Is there a gap in a chain of 4 species with biased exchange?

Each site of an infinite chain has the states |0⟩, |1⟩, |2⟩, |3⟩, and H = Σhᵢ, where hᵢ acts on 2 consecutive sites as 3P₁ + P₂ + P₃ + P₄ + P₅ + (1/2)P₆, with orthogonal projectors on
P₁: |01⟩ − 2|10⟩
P₂: |02⟩ − 2|20⟩
P₃: |03⟩ − 2|30⟩
P₄: |12⟩ − 4|21⟩
P₅: |13⟩ − 2|31⟩
P₆: the span of |11⟩, |22⟩, |33⟩
Bound Δ, the infimum of the positive spectrum over all finite defects and domain walls between zero-energy states.

All bounds are rounded outwards (lower ones down, upper ones up). The percentage width comes from the printed bounds, as does the percentage after “at least”, which is rounded down.

The moves conserve the counts N(1), N(2) and N(3). Up to period 3, the repeating patterns on which no term acts are 0 and 23.

Upper bounds. H maps a finite defect in such patterns only to other shapes and positions of it, and any positive level among these is at least Δ (z is the Bloch phase per step, tried at ±1). A search of hundreds of defects for low levels gave these examples:
- …000 1 000… only hops, in steps of 1. On it 5H = 15 − 6z − 6z⁻¹. At z = 1 this is 3/5.
- …2323 1 2323… and …3232 1 3232… form a closed class, which travels in steps of 2. On it 85H = [[73,−34−20z⁻¹], [−34−20z,97]]. At z = 1 the lowest level is (85 − 6√85)/85 ≤ 0.3493.
- …000 2 000… only hops, in steps of 1. On it 5H = 5 − 2z − 2z⁻¹. At z = 1 this is 1/5.

On 3 sites, h₁+h₂ splits the strings on which it acts into connected classes. Those with the lowest nonzero levels are:
002 020 200 (and 3 more with this spectrum): [[1,−2,0], [−2,5,−2], [0,−2,4]]/5, eigenvalues 0, 3/5, 7/5
011 101 110: [[11,−12,0], [−12,30,−12], [0,−12,29]]/10, characteristic polynomial 100x³ − 700x² + 1231x − 381, eigenvalues 0.392, 2.21, 4.40
013 031 103 130 301 310: [[4,−2,−6,0,0,0], [−2,5,0,0,−2,0], [−6,0,13,−2,0,0], [0,0,−2,5,0,−2], [0,−2,0,0,7,−6], [0,0,0,−2,−6,16]]/5, characteristic polynomial x(5x − 3)(5x − 7)(25x³ − 200x² + 471x − 276), eigenvalues 0, 3/5, 0.876, 7/5, 3.26, …
022 202 220 (and 3 more with this spectrum): [[7,−4,0], [−4,10,−4], [0,−4,13]]/10, characteristic polynomial (x − 1)(100x² − 200x + 59), eigenvalues (10 − √41)/10, 1, (10 + √41)/10
112 121 211 (and 1 more with this spectrum): [[19,−8,0], [−8,34,−8], [0,−8,49]]/34, characteristic polynomial (x − 1)(1156x² − 2312x + 803), eigenvalues (34 − √353)/34, 1, (34 + √353)/34
123 213 231: [[5,−20,0], [−20,97,−34], [0,−34,68]]/85, characteristic polynomial x(85x² − 170x + 69), eigenvalues 0, (85 − 4√85)/85, (85 + 4√85)/85
223 (and 3 more with this spectrum): 1/2

A short certificate, checked exactly, is M = {h₁,h₂} + ΣᵢΣ_P aᵢ(P) g(P) Pᵢ ≥ 0, where h = Σg(P) P:
projector | g | a₁, a₂ | g − Σa
P₁ | 3 | 1.9, 0.98 | 0.12
P₂, P₃, P₄ | 1 | 0.5, 0.38 | 0.12
P₅ | 1 | 0.44, 0.44 | 0.12
P₆ | 1/2 | 0.19, 0.19 | 0.12
The anticommutators have total weight 1 at distance 1, as in H², and farther terms commute and have products ≥ 0. So the translates of M add up to at most H² − 0.12H, and Δ ≥ 0.12.

Lower bounds. Let εₘ be the least nonzero level of m consecutive terms with open ends. Terms more than 1 apart commute, so their products are ≥ 0, and ‖h‖ ≤ 3. Squaring the block and adding its translates, as Knabe did, then gives Δ ≥ (mεₘ − 3)/(m − 1), which no length below makes positive. More flexibly, a semidefinite program makes Σᵢⱼhᵢhⱼ/(m − |i − j|) − γΣhᵢ/m + Y⊗1 − 1⊗Y ≥ 0 on the block, where Y acts on the excited states of m − 1 terms, within each class of strings that they connect. Over all translates Y cancels and only distant products are missing, so H² ≥ γH and Δ ≥ γ.
m | largest matrix | εₘ ≥ | in the class of | unknowns in Y | γ | seconds
2 | 6 | 0.3596 | 022 | 8 | 0.1900 | 0.05
3 | 12 | 0.2935 | 0113 | 100 | 0.199999 | 0.2
4 | 30 | 0.2711 | 00022 | – | not run | 0.06
5 | 90 | 0.2532 | 000022 | – | not run | 0.2

What mattered at m = 3. Each version of that inequality is limited by a worst block state (uncertified), whose products at distance 0, 1, … add up to about the best γ, in units of its energy. With Y = 0 it has 17, 42, 41% of its energy on successive terms (averaged over degenerate states), whereas Y forces equal shares.
version | % of its energy in the leading parts of h | products by distance | γ
Y = 0 | P₆: 55, P₃: 21, P₂: 15, P₅: 9 | 0.728, −0.621, 0.0001 | 0.106
no products beyond distance 1 | P₂: 50, P₃: 50 | 1.000, −0.800 | 0.199999
full | P₃: 51, P₂: 49 | 1.000, −0.800, ≈0 | 0.199999

So 0.199999 ≤ Δ ≤ 1/5, a width of under 0.001% of the upper bound. The level ε₅ exceeds Δ by at least 26%.